Choosing moments to bound the energy of a C₁₂H₁₂ hydrocarbon with one square in the Pariser–Parr–Pople model

The molecule is C₁₂H₁₂, with the SMILES C=CC(C=C)=CC1=CC(C=C)=C1. Its 12 carbons, numbered in that order, have one π orbital each, and the 12 bonds are 1–2–3–4–5, 6–7–8–9–10–11, 3–6, 7–12 and 9–12. The Hamiltonian is H = −t Σ hᵢⱼ + U Σ nᵢ↑nᵢ↓ + Σ Vᵢⱼ(nᵢ − 1)(nⱼ − 1), where hᵢⱼ = Σσ (c†ᵢσ cⱼσ + h.c.) hops along a bond. Here t = 2.4 eV and U = 11.13 eV. The geometry is idealized as flat, with bonds of 1.4 Å, regular rings, radial bonds from the rings and 120° angles in the chains; 1–2–3–4, 6–3–4–5, 2–3–6–7, 3–6–7–8 and 12–9–10–11 are trans. The last sum has each pair of atoms once. At r Å apart, Vᵢⱼ is the Mataga–Nishimoto form U/(1 + Ur/14.4) rounded to 0.01 eV, which at the shortest distances gives 5.35 eV at 1.40 Å, 4.40 eV at 1.98 Å and 3.87 eV at 2.425 Å.

E₀ is the lowest energy of this finite lattice model with 12 π electrons. Which of 10 families of constraints raise a lower bound on it most cheaply?

Bounds are rounded outwards (lower ones down, upper ones up), and in the table of candidates, shares between 1.5% and 2% are rounded down. Unless stated otherwise, gaps and percentages come from the printed numbers.

The Hückel levels are ±5.567, ±4.598, ±2.998, ±2.400, ±1.498 and 0 (twice) eV, so 12 free electrons leave an open shell, with two in the two orbitals at 0 eV, at a total of −34.12 eV. With the interaction, the best determinant found, which breaks spin symmetry with |n↑ − n↓| up to 0.73, gives E₀ ≤ −18.548 eV, and a Lanczos vector of spin 0 over 853,776 determinants gives E₀ ≤ −20.797 eV. Their difference, 2.249 eV, serves as the correlation energy.

A ground state makes the matrix ⟨A†B⟩ positive semidefinite for A, B in any list of operators, and has ⟨A†(Σnᵢ − 12)⟩ = 0, so the least ⟨H⟩ under these conditions is a lower bound. The first list has 1, cᵢσ, nᵢ, nᵢ↑nᵢ↓, cᵢ↑cᵢ↓, the spins Sᵢ and their adjoints. Averaging over spin rotations and particle–hole conjugation leaves 312 unknown moments, and the bound is −34.121 eV, which up to rounding is no better than dropping the interaction. No state has the optimal moments found. They make atom 10 empty, single and double with probabilities p₀ = 0.000, p₁ = 1.000 and p₂ = 0.000, for which Cauchy–Schwarz limits √(⟨h₉,₁₀⟩² + ⟨h₁₀,₁₁⟩²) to √(8p₁)(√p₀ + √p₂) = 0.00, yet they have √(0.974² + 1.700²) = 1.96.

At atom 3 the equations of motion are
  [c₃↑, H] = −2.4c₂↑ − 2.4c₄↑ − 2.4c₆↑ + 11.13n₃↓c₃↑ + φc₃↑,
  [n₃↓c₃↑, H] = 11.13n₃↓c₃↑ + φn₃↓c₃↑ − 2.4(n₃↓c₂↑ − S⁻₃c₂↓ + c†₂↓c₃↑c₃↓) − 2.4(n₃↓c₄↑ − S⁻₃c₄↓ + c†₄↓c₃↑c₃↓) − 2.4(n₃↓c₆↑ − S⁻₃c₆↓ + c†₆↓c₃↑c₃↓),
where φ = 5.35(n₂ − 1) + 5.35(n₄ − 1) + 5.35(n₆ − 1) + 3.87(n₁ − 1) + … is the potential of the other atoms.
They suggest some of these 10 candidates, each taken together with adjoints, spin-rotated images and i ↔ j:
- Hubbard operators: nᵢ↓cᵢ↑ on the 12 atoms
- bond hops: c†ᵢσ cⱼσ′ on the 12 bonds
- bond pairs: cᵢσ cⱼσ′ on the 12 bonds
- spin-dressed electrons: Sᶻᵢcⱼ↑ + S⁻ᵢcⱼ↓ on the 12 bonds
- charge-dressed electrons: nᵢcⱼ↑ on the 12 bonds
- exchange operators: Sᵢ·Sⱼ on the 12 bonds
- spin twists: Sᵢ×Sⱼ on the 12 bonds
- distant charge dressings: nᵢcₖ↑ on the 13 pairs i, k two bonds apart
- distant pairs: cᵢσ cₖσ′ on the 13 pairs i, k two bonds apart
- two-site density matrices: ρ ⪰ 0 on the 12 bonds

Each round tries every candidate left. The table gives the share of the remaining gap that it closes, and in brackets the moments that it adds. Of those that close at least 2% and a third of the round's largest share, the best per added moment is kept. A row ends when its family is kept. We stop after six rounds. Figures for sets whose bounds aren't printed use unrounded values.

candidate | round 1 | round 2 | round 3 | round 4 | round 5 | round 6
Hubbard operators | 72% (96) | 61% (84)
bond hops | 78% (367) | 67% (367) | 39% (367)
bond pairs | 43% (132) | 17% (132) | 0% (132) | 1.8% (98) | 13% (98)
spin-dressed electrons | 0% (249) | 33% (237) | 37% (357) | 50% (342)
charge-dressed electrons | 54% (249) | 31% (237) | 33% (357) | 15% (342) | 21% (546) | 13% (546)
exchange operators | 0% (186) | 0% (186) | 0% (186) | 0% (318) | 0.1% (288) | 0.1% (288)
spin twists | 0% (66) | 12% (66) | 0% (66) | 7% (198) | 5% (168) | 3% (168)
distant charge dressings | 0% (270) | 4% (270) | 23% (400) | 14% (400) | 16% (656) | 15% (656)
distant pairs | 0% (312) | 4% (312) | 0% (286) | 1% (241) | 0.5% (241) | 15% (241)
two-site density matrices | 33% (12)

round | added | moments | largest block | seconds for the kept set | E₀ ≥ | gap/correlation energy
1 | two-site density matrices | 324 | 13 | 0.4 | −29.697 | 396%
2 | Hubbard operators | 408 | 24 | 0.5 | −24.233 | 153%
3 | bond hops | 775 | 25 | 0.9 | −22.887 | 93%
4 | spin-dressed electrons | 1117 | 48 | 1.5 | −21.844 | 47%
5 | bond pairs | 1215 | 48 | 1.7 | −21.707 | 40%
6 | distant pairs | 1456 | 48 | 2.6 | −21.570 | 34%

The spin-dressed electrons work together with the two-site density matrices: they raise the bound by under 0.001 eV in round 1, but by 2.953 eV in round 2. Once the Hubbard operators are in, the gain from bond hops falls from 5.937 eV to 1.346 eV. Leaving one family out of the final set multiplies its gap by 1.02 (two-site density matrices), 1.19 (Hubbard operators), 2.5 (bond hops), 2.0 (spin-dressed electrons), 1.35 (bond pairs) and 1.18 (distant pairs).

Here are some uncertified moments of the optima found, beside the trial state's. Spin correlations are left out where the energy needn't fix them yet.

moment | round 1 | round 2 | round 6 | trial state
⟨n₁↑n₁↓⟩ | 0.084 | 0.104 | 0.110 | 0.117
⟨n₂↑n₂↓⟩ | 0.084 | 0.146 | 0.143 | 0.147
⟨n₃↑n₃↓⟩ | 0.046 | 0.154 | 0.161 | 0.161
⟨n₄↑n₄↓⟩ | 0.084 | 0.145 | 0.143 | 0.147
⟨n₅↑n₅↓⟩ | 0.084 | 0.104 | 0.110 | 0.116
⟨n₆↑n₆↓⟩ | 0.045 | 0.140 | 0.141 | 0.147
⟨n₇↑n₇↓⟩ | 0.045 | 0.147 | 0.152 | 0.149
⟨h₁₂⟩ | 1.492 | 1.507 | 1.468 | 1.540
⟨h₂₃⟩ | 1.119 | 0.933 | 0.884 | 0.789
⟨h₃₄⟩ | 1.120 | 0.928 | 0.884 | 0.787
⟨h₃₆⟩ | 1.139 | 1.129 | 1.131 | 1.186
⟨h₄₅⟩ | 1.496 | 1.508 | 1.467 | 1.539
⟨h₆₇⟩ | 1.147 | 1.137 | 1.117 | 1.016
⟨h₇₈⟩ | 0.962 | 0.882 | 0.833 | 0.816
⟨S₁·S₂⟩ | – | – | −0.440 | −0.466
⟨S₂·S₃⟩ | – | – | −0.182 | −0.130
⟨S₃·S₄⟩ | – | – | −0.182 | −0.130
⟨S₃·S₆⟩ | – | – | −0.283 | −0.288
⟨S₄·S₅⟩ | – | – | −0.440 | −0.467
⟨S₆·S₇⟩ | – | – | −0.278 | −0.223

With the multipliers checked in interval arithmetic, the families kept give −21.570 ≤ E₀ ≤ −20.797 eV. For the plain Hubbard model on the same graph, in units of t, here is the bracket with the first list and Hubbard operators, and the share of it that one more family closes.

model | Hubbard, U = 1t | Hubbard, U = 2t | Hubbard, U = 4t
E₀ ≤ | −11.635 | −9.548 | −6.665
E₀ ≥ | −11.984 | −10.232 | −7.761
bond hops | 0% | 1% | 4%
bond pairs | 0% | 0% | 0%
spin-dressed electrons | 60% | 59% | 58%
charge-dressed electrons | 12% | 13% | 15%
exchange operators | 0% | 0% | 0%
spin twists | 0% | 0% | 0%
distant charge dressings | 20% | 14% | 7%
distant pairs | 0% | 0% | 0%
two-site density matrices | 0% | 0% | 0%